The spin of five strongly repelling electrons on a seven-site cluster with 13 bonds

The seven sites have one orbital each, and the 13 bonds are 1–2–3–4–5–6, 1–4, 1–5, 1–7, 2–5, 3–6, 4–6, 4–7 and 5–7. The Hamiltonian is H = −Σ tᵢⱼhᵢⱼ + U Σ nᵢ↑nᵢ↓, where hᵢⱼ = Σσ (c†ᵢσ cⱼσ + h.c.) hops along a bond. The hopping tᵢⱼ is 2 on 1–5, and 1 on the other bonds.

This finite Hubbard model holds five electrons, and E(S) is its lowest energy with total spin S. Which spin does the ground state have at large U, and from which U on can that be proved?

Each U that suffices for the proof is rounded up, as are bounds marked ≤. Ratios come from the printed numbers.

The one-electron levels are −4.33165, −1.23289, −0.53979, 0.45498, 1.29578, 2 and 2.35358. The fully polarized state fills the lowest five, for an energy of −4.3536 at any U. Let T be the hopping, P project on states with no doubly occupied site, and Q = 1 − P. At U = ∞ only PTP is left.

S | multiplets in P | in Q | lowest of T | lowest of PTP
1/2 | 105 | 385 | −11.6689 | −5.8033
3/2 | 84 | 140 | −9.9810 | −5.6134
5/2 | 21 | 0 | −4.3536 | −4.3536

The doublet wins at U = ∞, and since that state feels no repulsion, its energy E* ≈ −5.8033 is an upper bound at every U. For another spin, let γ be the height of PTP above E*, and κ the depth of T below E*, so that Q(H − E*)Q ≥ U − κ. With B = QTP, the Schur complement shows that this spin lies above E* once U > κ + ‖B(PTP − E*)⁻¹B†‖, and more crudely once U > κ + ‖B‖²/γ. For S = 3/2 the crude value is about 4.1777 + 26.59/0.1899. Keeping all of QHQ gives the exact U at which the spin passes E*. Each value is rounded up and verified (0.04 s in all), and covers every larger U. S = 5/2 has no states in Q, and stays above E*.

S | κ | γ | ‖B‖² | U that suffices: crude | with the resolvent | with all of QHQ
3/2 | 4.1777 | 0.1899 | 26.59 | 145 | 121 | 114

So the ground state is a doublet for every U ≥ 114. The crude test asks for 1.27 times that, and the resolvent for 1.06 times. The doublet's own energy is lower at finite U, and an upper bound found at one U holds for all smaller U. Using it in place of E* extends the proof a step at a time.

from U | E(1/2) ≤ | first other spin to reach it | proved down to U
114 | −6.0409 | 3/2 | 49.2
49.2 | −6.3395 | 3/2 | 27.8
27.8 | −6.7150 | 3/2 | 17.3
17.3 | −7.1813 | 3/2 | 11
11 | −7.7698 | 3/2 | 6.78
6.78 | −8.5162 | 3/2 | 3.64
3.64 | −9.5008 | 3/2 | 1
1 | −10.9144 | none | 0

Together these prove S = 1/2 for all U ≥ 0. Uncertified values of E(S) − E*, for the spins that depend on U, are:

U | S = 1/2 | S = 3/2
5 | −3.204 | −2.344
10 | −2.106 | −1.487
20 | −1.219 | −0.780
50 | −0.528 | −0.231
100 | −0.270 | −0.025
200 | −0.137 | 0.081
500 | −0.055 | 0.146

Other electron numbers N < 7 go the same way.

N | E* | other S | κ | γ | ‖B‖² | U with the resolvent | with all of QHQ
2 | −6.9530 (S = 0) | 1 | −1.3885 | 1.3885 | 0.00 | 0 | 0
3 | −7.2264 (S = 1/2) | 3/2 | −1.1221 | 1.1221 | 0.00 | 0 | 0
4 | −6.9484 (S = 1) | 0 | 4.1807 | 0.2961 | 33.58 | 80.6 | 72.1
4 | the same | 2 | −1.2991 | 1.2991 | 0.00 | 0 | 0
6 | −3.4457 (S = 0) | 1 | 7.7682 | 0.0105 | 33.65 | 2745 | 2736
6 | the same | 2 | 5.2395 | 0.1156 | 25.56 | 197 | 190
6 | the same | 3 | −1.0921 | 1.0921 | 0.00 | 0 | 0